The Neumann gap of a polyomino of 23 squares

· · · · · · A ·
· · · · · B C ·
· · · · D E F G
· · · H I J · ·
· K L M N O P ·
Q R · S · T · ·
· U · V · W · ·

With ∂ψ/∂n = 0 on the boundary of these 23 unit squares, the continuum −∇² has λ₁ = 0. Bound λ₂. Refine the bounds with high-order elements.

Bounds are rounded outwards (lower ones down, upper ones up). Widths come from the printed bounds.

Let m be the mean of ψ on a square. Over adjacent pairs, Σ(m − m′)² ≤ ∫|∇ψ|², and the variance within the squares is at most ∫|∇ψ|²/π². Adding the variances between and within them gives 1/λ₂ ≤ 1/a + 1/π², where a is the gap of the squares' graph Laplacian.

Dropping CF, EJ, HM and JO leaves a tree. Join every pair of squares by its path. By Cauchy–Schwarz, 23/a is at most the largest total length of the paths through one link.

link | smaller side | sizes | each side's summed distances to it | total length
IN | ABCDEFGHIJ | 10, 13 | 24, 33 | 10×13 + 13×24 + 10×33 = 772
MN | KLMQRSUV | 8, 15 | 17, 42 | 8×15 + 15×17 + 8×42 = 711
DI | ABCDEFG | 7, 16 | 15, 48 | 7×16 + 16×15 + 7×48 = 688
DE | ABCEFG | 6, 17 | 9, 64 | 6×17 + 17×9 + 6×64 = 639
LM | KLQRU | 5, 18 | 9, 60 | 5×18 + 18×9 + 5×60 = 552
KL | KQRU | 4, 19 | 5, 78 | 4×19 + 19×5 + 4×78 = 483
KR | QRU | 3, 20 | 2, 97 | 3×20 + 20×2 + 3×97 = 391
NO | OPTW | 4, 19 | 4, 59 | 4×19 + 19×4 + 4×59 = 388
BE | ABC | 3, 20 | 3, 84 | 3×20 + 20×3 + 3×84 = 372
BC | AC | 2, 21 | 1, 104 | 2×21 + 21×1 + 2×104 = 271
EF | FG | 2, 21 | 1, 87 | 2×21 + 21×1 + 2×87 = 237
OT | TW | 2, 21 | 1, 79 | 2×21 + 21×1 + 2×79 = 221
MS | SV | 2, 21 | 1, 71 | 2×21 + 21×1 + 2×71 = 205
AC | A | 1, 22 | 0, 125 | 22 + 125 = 147
QR | Q | 1, 22 | 0, 118 | 22 + 118 = 140
RU | U | 1, 22 | 0, 118 | 22 + 118 = 140
FG | G | 1, 22 | 0, 108 | 22 + 108 = 130
TW | W | 1, 22 | 0, 100 | 22 + 100 = 122
SV | V | 1, 22 | 0, 92 | 22 + 92 = 114
OP | P | 1, 22 | 0, 81 | 22 + 81 = 103
HI | H | 1, 22 | 0, 69 | 22 + 69 = 91
IJ | J | 1, 22 | 0, 69 | 22 + 69 = 91

So a ≥ 23/772 and λ₂ ≥ 0.0297. The full Laplacian has the diagonal (1, 2, 3, 2, 4, 3, 1, 2, 4, 3, 2, 2, 4, 3, 4, 1, 1, 3, 2, 2, 1, 1, 1). With 0.0757 taken off it, the pivots are 0.924, 1.92, 1.32, 1.92, 2.68, 1.44, 0.232, 1.92, 2.58, 0.840, 1.92, 1.40, 2.47, 1.26, −0.340, 3.87, 0.924, 1.14, 2.03, 2.30, 0.028, 0.362, 0.0032. Only O's is negative, so a > 0.0757 and λ₂ ≥ 0.0751. From above, try a bilinear ψ with these corner values:

  ·   ·   ·   ·   ·   · −13 −13   ·
  ·   ·   ·   ·   · −11 −12 −13   ·
  ·   ·   ·   ·  −6  −9 −11 −12 −13
  ·   ·   ·   0  −3  −6  −9 −12 −13
  ·  18  14   5  −1  −4  −6  −6   ·
 23  21  16   6   2  −4  −6  −6   ·
 23  23  23   5   5  −6  −6   ·   ·
  ·  24  24   5   5  −6  −6   ·   ·

Summed from A to W, ∫|∇ψ|² = (4 + 28 + 12 + 108 + 76 + 34 + 6 + 204 + 78 + 76 + 160 + 556 + 178 + 144 + 24 + 0 + 16 + 184 + 46 + 16 + 6 + 0 + 0)/6 = 326, ∫ψ² = (5854 + 4174 + 5190 + 1350 + 2794 + 4372 + 5628 + 102 + 480 + 1444 + 10792 + 4060 + 412 + 180 + 912 + 1296 + 18232 + 15586 + 748 + 1096 + 19884 + 900 + 1296)/36 = 17797/6 and ∫ψ = −3/4. Without its mean, ψ gives λ₂ ≤ 0.110. On triangles of diameter h, Crouzeix–Raviart elements with Liu's correction, and conforming linear ones, give these lower and upper bounds:

h | edges | lower | upper | width/upper | time
1 | 158 | 0.083 | 0.110 | 25% | 8 ms
1/2 | 592 | 0.090 | 0.101 | 11% | 20 ms
1/4 | 2288 | 0.0930 | 0.0971 | 4.2% | 30 ms
1/8 | 8992 | 0.0941 | 0.0958 | 1.8% | 0.3 s (also bounding λ₃ to λ₆)

The finest mesh also proves λ₃ ≥ ρ = 0.208. For a normalized trial state u of energy Λ < ρ and a field σ with div σ = −Λu and σ·n = 0 on the walls, let η² = ∫|σ − ∇u|². Lehmann–Goerisch gives 1/λ₂ ≤ 1/Λ + ρη²/(Λ²(ρ − Λ)).

degree | triangles | η² | lower | upper Λ | width/upper | time
2 | 92 | 0.0033 | 0.0914 | 0.0973 | 6.1% | 10 ms
3 | 428, graded | 4.2×10⁻⁵ | 0.094923 | 0.095001 | 0.082% | 40 ms
4 | 764, graded | 1.1×10⁻⁶ | 0.0949690 | 0.09497112 | 0.0022% | 0.1 s